Spectral gap of a quantum graph with 14 vertices and 22 wires

The wires are AN, BC, BD, DE, DF, EK, JL of length 1; CE, CM, DG, EH, FG, HJ, IK, IL, KM of length 2; AB, AL, FI, GM, HI, IJ of length 4. The Hamiltonian is −d²/dx², with ψ continuous and outgoing slopes that add up to zero at each vertex, so λ₁ = 0. Bound the gap λ₂. How far does it rise when two vertices are merged?

Bounds are rounded outwards (lower ones down, upper ones up). Percentages and ratios come from the printed bounds.

Cutting AN disconnects the graph, so rearrangement compares it only with an interval of the same length 49 (Nicaise): λ₂ ≥ π²/2401 ≥ 0.00411.

From above, take ψ linear on each wire, with A = 11, B = −4, C = −6, D = −6, E = −4, F = −6, G = −9, H = 3, I = 3, J = 7, K = −4, L = 9, M = −8, N = 12.

wire | ℓ | ∫ψ′² | ∫ψ | ∫ψ²
AB | 4 | 225/4 | 14 | 124
AL | 4 | 1 | 40 | 1204/3
AN | 1 | 1 | 23/2 | 397/3
BC | 1 | 4 | −5 | 76/3
BD | 1 | 4 | −5 | 76/3
CE | 2 | 2 | −10 | 152/3
CM | 2 | 2 | −14 | 296/3
DE | 1 | 4 | −5 | 76/3
DF | 1 | 0 | −6 | 36
DG | 2 | 9/2 | −15 | 114
EH | 2 | 49/2 | −1 | 26/3
EK | 1 | 0 | −4 | 16
FG | 2 | 9/2 | −15 | 114
FI | 4 | 81/4 | −6 | 36
GM | 4 | 1/4 | −34 | 868/3
HI | 4 | 0 | 12 | 36
HJ | 2 | 8 | 10 | 158/3
IJ | 4 | 4 | 20 | 316/3
IK | 2 | 49/2 | −1 | 26/3
IL | 2 | 18 | 12 | 78
JL | 1 | 4 | 8 | 193/3
KM | 2 | 8 | −12 | 224/3
all | 49 | 779/4 | −11/2 | 5750/3

With its mean removed, λ₂ ≤ (779/4)/(5750/3 − (−11/2)²/49) = 114513/1126637 ≤ 0.1017.

On all such functions, ∫ψ′² − 0.099∫ψ² has the diagonal (1.203, 2.052, 1.835, 3.335, 2.802, 1.519, 0.986, 0.986, 1.222, 1.519, 1.835, 1.519, 0.986, 0.967) and the off-diagonals −1.0165 for ℓ = 1, −0.533 for ℓ = 2 and −0.316 for ℓ = 4. Of its pivots 1.20, 1.97, 1.31, 2.60, 2.00, 1.01, 0.206, 0.689, 0.355, −0.484, 20.1, 1.32, 0.273, 0.016, one is negative, so these functions' gap exceeds 0.099. The rest of a general ψ vanishes at the vertices, adds its energy without a cross term, and costs at least π²/16. By Cauchy–Schwarz, 1/λ₂ ≤ 1/0.099 + 16/π², so λ₂ ≥ 0.08530. Dividing the wires into equal elements, the same two arguments give:

length | nodes | lower | upper | width/upper | time
1 | 41 | 0.09271 | 0.09360 | 0.95% | 3 ms
1/2 | 90 | 0.09283 | 0.09306 | 0.25% | 7 ms
1/4 | 188 | 0.092865 | 0.092920 | 0.059% | 20 ms
1/8 | 384 | 0.092872 | 0.092887 | 0.016% | 0.1 s

On a wire of length ℓ, a solution of energy k² is fixed by its end values, which allows an exact count. The number of levels below k² is Σ⌊kℓ/π⌋ plus the number of negative Gaussian pivots of the vertex matrix with diagonal Σ cot kℓ and off-diagonals −1/sin kℓ.

Here every kℓ is below π, so only the pivots count.

k | pivots, A to N | count
0.30475 | 3.91, 6.44, 4.32, 8.55, 6.62, 3.31, 0.692, 2.29, 1.07, −2.14, 52.0, 4.47, 0.755, 0.00012 | 1
0.30476 | 3.91, 6.44, 4.32, 8.55, 6.62, 3.31, 0.692, 2.29, 1.07, −2.15, 51.9, 4.46, 0.754, −0.00019 | 2

The count alone gives 0.0928725 ≤ λ₂ ≤ 0.0928787, and its lower bound is 23 times the first one.

Merging is one constraint, so the new gap lies between λ₂ and λ₃. The same count gives λ₃ ≤ 0.1129, and is repeated for seven of the 91 pairs, starting where the trial ψ differs most.

merged | trial ψ at its vertices | new λ₂ ≥ | new λ₂ ≤ | change of midpoint
G with N | −9, 12 | 0.10656 | 0.10657 | +15%
E with N | −4, 12 | 0.10177 | 0.10178 | +9.6%
E with L | −4, 9 | 0.11072 | 0.11073 | +19%
D with I | −6, 3 | 0.10112 | 0.10113 | +8.9%
H with L | 3, 9 | 0.099561 | 0.099562 | +7.2%
D with G | −6, −9 | 0.097715 | 0.097717 | +5.2%
E with F | −4, −6 | 0.094834 | 0.094835 | +2.1%

Among these, the largest rise is 19%, for E with L.